The electric field gradient at O7 in 4-aminobenzoic acid from energy bounds alone

4-Aminobenzoic acid, C₇H₇NO₂, has the SMILES Nc1ccc(C(=O)O)cc1, whose order numbers its heavy atoms. It is held planar, with these (y, z) in Å: N1 (−0.07, −3.08), C2 (−0.07, −1.70), C3 (−1.28, −0.98), C4 (−1.27, 0.41), C5 (−0.06, 1.12), C6 (−0.11, 2.59), O7 (−1.12, 3.27), O8 (1.13, 3.17), C9 (1.15, 0.40), C10 (1.15, −0.99), H on N1 (0.79, −3.60), H on N1 (−0.94, −3.59), H on O8 (0.95, 4.13). The other hydrogens lie on the outer bisectors, with C–H = 1.09 Å. Ĥ is the Coulomb Hamiltonian of 10 of its 12 valence π electrons (62 electrons in all are frozen) in 8 orbitals: π₂² π₃² π₄² π₅² π₆² of Hartree–Fock (RHF) in 6-31G, and the lowest 3 of the 4 virtual π combinations closest to the STO-3G space. Its rounded integrals define a finite-basis problem, not the continuum one. Energies are in mEh, with totals counted from E(RHF) = −473.163 Eh. The Fock levels are π₂ −547, π₃ −482 (42% on O8), π₄ −449 (31% on N1), π₅ −350 (27% each on C10 and C3), π₆ −303 (27% on C5), π₇ 164 (25% on C6), π₈ 226 and π₉ 306 (31% on C6). Percentages are uncertified weights of orbitals on atoms and, below, of vectors in excitations i → a of the RHF determinant (only the largest are listed).

ψ is the lowest of 1176 ¹A′ states (in Cs), and A is the electric field gradient at O7, Σq(3x² − r²)/r⁵ over all other charges q, about that nucleus (in a.u.). Operators are projected on these states. Enclose ⟨A⟩ in ψ from the concavity of the lowest energy of Ĥ + λA, using a sharp floor under the second level and these trial states, found anew at each λ in fixed orbitals: configuration interaction truncated by excitation rank. Bounds are rounded outwards. Widths are taken from the printed bounds; other table entries, intermediate steps and diagnostics use unrounded values.

As exceptions, the worked example's bounds on ⟨A⟩, its δ, each λ* and ratios quoted in the text come from the printed numbers. The Ritz bound U is rounded up, and Temple's L down.

Shell by shell, RHF gives 4.2811 (nuclei and frozen electrons) − 2×0.0034 (π₂) − 2×0.9637 (π₃) − 2×0.6502 (π₄) + 2×0.0003 (π₅) − 2×0.1555 (π₆) ≈ 0.736. A's spectrum lies between A₋ = −2.23 and A₊ = 4.34. With ψ as a trial state, the lowest ¹A′ level of Ĥ + λ(A − 0.7) obeys E₀(λ) ≤ E₀(0) + λ(⟨A⟩ − 0.7). So ⟨A⟩ is enclosed by a Ritz bound U ≥ E₀(0) and Temple's L = E − σ²/(β − E) ≤ E₀(±λ), where E and σ are a trial state's mean energy and spread. β is the second level (at λ = 0, 42% π₅ → π₇) rounded down, and is proved by an untimed Cholesky factorization after lifting the lowest state. λ is in mEh per a.u.

CISDT (466 functions) has U = −49.4. At λ = 50, L = −66.60 − 43.825²/(185 + 66.60) ≈ −74.3, so ⟨A⟩ ≥ 0.7 + (−74.3 + 49.4)/50 ≈ 0.2. At λ = −50, L = −76.77 − 49.884²/(192 + 76.77) ≈ −86.1, so ⟨A⟩ ≤ 0.7 + (−49.4 + 86.1)/50 ≈ 1.5.
λ | E | σ | β | L | ⟨A⟩
−200 | −366.2 | 63.6 | −93 | −381.0 | ≤ 2.4
−100 | −143.4 | 41.5 | 129 | −149.8 | ≤ 1.8
−50 | −76.8 | 49.9 | 192 | −86.1 | ≤ 1.5
−20 | −55.3 | 52.8 | 211 | −65.8 | ≤ 1.6
−10 | −51.5 | 52.8 | 214 | −62.0 | ≤ 2.0
0 | −49.4 | 52.3 | 215 | −59.8 | –
10 | −49.2 | 51.2 | 213 | −59.3 | ≥ −0.3
20 | −50.8 | 49.7 | 210 | −60.4 | ≥ 0.1
50 | −66.6 | 43.8 | 185 | −74.3 | ≥ 0.2
100 | −126.6 | 41.6 | 104 | −134.1 | ≥ −0.2
200 | −329.7 | 75.8 | −121 | −357.3 | ≥ −0.9

Summed over excited states, the uncertified curvature −E₀″(0) is χ = 2×0.446²/284 (86% π₆ → π₇) + 2×0.483²/376 (44% π₄ → π₇) + 2×1.02²/426 (28% π₆ → π₉) + 2×1.15²/511 (35% π₄ → π₉) + … ≈ 0.0177. If the uncertainty δ = U − L(0) = 10.4 and χ stayed constant, ±λ would give a width of 2δ/λ + χλ, which is least, 1.2, at λ* = √(20.8/0.0177) ≈ 34. Of the actual 1.3, rounding aside, about 71% comes from curvature, 23% from the errors of L and the rest from the error of U.

For each trial space, trying round λ in a range set by λ*, the excitation gap and A's spread, and with the width in units of 0.0820, the distance from RHF's 0.7360 to the uncertified true 0.8180:
trial | dimension | ms each | δ | λ* | best λ tried | lower | upper | width
RHF | 1 | <0.1 | 200 | 150 | ±50 | A₋ | A₊ | 80
CISD | 136 | 0.7 | 15 | 41 | ±50 | −0.1 | 1.7 | 22
CISDT | 466 | 7 | 10 | 34 | ±50 | 0.2 | 1.5 | 16
CISDTQ | 901 | 49 | 0.27 | 5.5 | ±5 | 0.71 | 0.92 | 2.6
CISDTQ5 | 1126 | 110 | 0.12 | 3.7 | ±5 | 0.75 | 0.89 | 1.7

From CISDT to CISDTQ5, δ shrinks 83-fold and the width 9.3-fold. The RHF value, 0.736, is first excluded by CISDTQ5, and that proves that correlation in this space raises ⟨A⟩ by 0.01 to 0.16 a.u. ⟨A⟩ is positive, as CISDT is the first to prove. Of the uncertified shift, 0.0820, changes of occupation (chiefly π₅ −0.049, π₆ −0.040, π₇ +0.049, π₈ +0.054 and π₉ +0.028) supply −0.0239. The other 0.1059 is off-diagonal, A_pq times the density matrix, with its largest terms from π₄–π₇ (2×0.725×0.0247 ≈ 0.036), π₆–π₇ (2×0.355×0.0376 ≈ 0.027) and π₃–π₄ (2×0.795×0.00809 ≈ 0.013).